⁶⁸As in the p3/2–f5/2–p1/2 shell model with a surface delta force, spin 4

⁶⁸As is modelled as five protons and seven neutrons outside an inert ⁵⁶Ni core, in the finite basis of the orbits 1p3/2, 0f5/2 and 1p1/2 at ε = 0, 0.8 and 1.1 MeV. They interact only through the surface delta force −4πA δ(Ω₁₂), with all radial integrals set to 1 and A = 0.4 MeV. Bound E, the lowest of the 11,296 levels with spin I = 4.

Bounds are rounded outwards (lower ones down, upper ones up). Gaps come from the printed numbers, and each set of other percentages is rounded to sum to 100%, counting any unlisted rest.

Diagonal elements of the interaction V, in MeV:
p3/2–p3/2, J = 0…3: −0.80, −0.48, −0.16, −0.48
p3/2–f5/2, J = 1…4: −1.44, −0.57, −0.30, −0.57 (T = 0) and 0, −0.14, 0, −0.46 (T = 1)
p3/2–p1/2, J = 1, 2: −0.80, −0.48 (T = 0) and 0, −0.32 (T = 1)
f5/2–f5/2, J = 0…5: −1.20, −0.65, −0.27, −0.37, −0.11, −0.57
f5/2–p1/2, J = 2, 3: −0.32, −0.80 (T = 0) and −0.48, 0 (T = 1)
p1/2–p1/2, J = 0, 1: −0.40, −0.40
Between J = 0 pairs in p3/2, f5/2, p1/2, V ≈ [−0.80, −0.98, −0.57; −0.98, −1.20, −0.69; −0.57, −0.69, −0.40].

Average over all determinants of protons (p3/2)⁴ (f5/2)¹, neutrons (p3/2)⁴ (f5/2)³. Pair counts times means of the unrounded V, isospin 0 then 1, are 10·(−0.4800) + 18·(−0.2667) for p3/2–p3/2, 8·(−0.6000) + 24·(−0.2000) for p3/2–f5/2 and 1.75·(−0.5143) + 4.25·(−0.2400) for f5/2–f5/2. With Σε = 3.2, this centroid, taken without regard to spin, is −17.92.

H is the sum over 66 pairs of V + (ε₁ + ε₂)/11, whose lowest eigenvalues, with their (J, T), are at least −2.297 (0, 1), −2.296 (1, 0), −1.297 (1, 0), −1.267 (2, 0) and −1.254 (2, 1). So E ≥ 66·(−2.297) ≥ −151.61. By Yang's bound one pair state holds at most 12·14/(2·24) = 7/2 pairs, so filling the multiplets gives E ≥ (21/2)·(−2.297) + (21/2)·(−2.296) + (21/2)·(−1.297) + (35/2)·(−1.267) + 17·(−1.254) ≥ −105.34.

Minimizing ⟨H⟩ over two-body density matrices that obey necessary conditions gives a lower bound. Coupled to good angular momentum, the matrix has 63 entries, with ⟨I²⟩ = 20 (which fixes the spin only on average) and ⟨T²⟩ ≥ 2. D, Q and G require ⟨O†O⟩ ≥ 0 for O = aa, a†a† and a†a, and T1 and T2 require ⟨O†O + OO†⟩ ≥ 0 for a†a†a† and a†a†a, in blocks labelled by the rank and isospin of O. Where a row's optimum clearly violates a block not yet imposed, one is named. The last row gives up isospin averaging, to fix exactly Z = 5 valence protons.
conditions | blocks, largest size | E ≥ | gap | violated eigenvalue | time
D | 10, 5 | −98.33 | 1154% | G(1, 0): −5.8 | 30 ms
DQ | 20, 5 | −98.02 | 1150% | G(1, 0): −5.0 | 50 ms
DG | 22, 8 | −31.49 | 112% | Q(1, 0): −0.015 | 70 ms
DQG | 32, 8 | −31.45 | 111% | T1(1/2, 1/2): −0.36 | 80 ms
+T1 | 45, 22 | −29.61 | 82% | T2(3/2, 1/2): −0.14 | 0.2 s
+T2 | 60, 66 | −27.05 | 42% | – | 1 s
+sharp Z | 64, 130 | −26.05 | 27% | – | 12 s
From above, diagonalization (38,210 states, 6 s) gives −24.33. So −26.05 ≤ E ≤ −24.33 MeV, with the lower bound from the +sharp Z row, whose own certificate isn't printed. Gaps to that upper bound are shares of 6.41 MeV, the trial state's gain below the centroid.

In the trial state, the DQG certificate's squares make up its gap of 7.12 MeV (G 83%, Q 14%, D 3%). Of its 12 G blocks, these matter most. Listed, from unrounded values, are the lowest eigenvalue at the DQ optimum, the MeV lost if the block is dropped, its squares' value in the trial state, and the main transitions in its leading square.
block | eigenvalue | loss | value | transitions
(1, 0) | −5.00 | 5.0 | 0.50 | 35% f5/2→p3/2, 27% p3/2→f5/2, 21% p3/2→p3/2
(1, 1) | −2.45 | 4.1 | 1.54 | 32% f5/2→p3/2, 26% p3/2→f5/2, 25% f5/2→f5/2
(2, 1) | −1.22 | 3.9 | 1.34 | 30% p1/2→p3/2, 28% f5/2→p1/2, 22% f5/2→p3/2
(3, 0) | −4.34 | 2.7 | 0.95 | 40% p1/2→f5/2, 26% f5/2→p1/2, 21% f5/2→f5/2
(3, 1) | −1.11 | 1.3 | 1.08 | 32% p1/2→f5/2, 29% f5/2→f5/2, 21% f5/2→p1/2
(2, 0) | −4.66 | 1.1 | 0.52 | 24% p1/2→p3/2, 19% f5/2→p3/2, 16% p1/2→f5/2

The orbits' occupations (uncertified), and the number of pairs in the fullest J = 0 isotriplet:
optimum | p3/2 | f5/2 | p1/2 | pairs
DQ | 4.00 | 6.00 | 2.00 | 40.50
DQG | 4.19 | 6.07 | 1.74 | 2.80
+T1 | 4.95 | 5.78 | 1.27 | 2.91
+T2 | 5.64 | 5.06 | 1.30 | 2.48
diagonalization | 5.15 | 5.54 | 1.32 | 1.94

With ⟨H⟩ ≤ −24.33 added, the last rung proves that the lowest state has, on average, 3.03 to 7.13 nucleons in p3/2, 3.11 to 7.54 in f5/2 and 0.26 to 3.12 in p1/2. So p3/2 holds at least 0.87 fewer than the 8 of simple filling.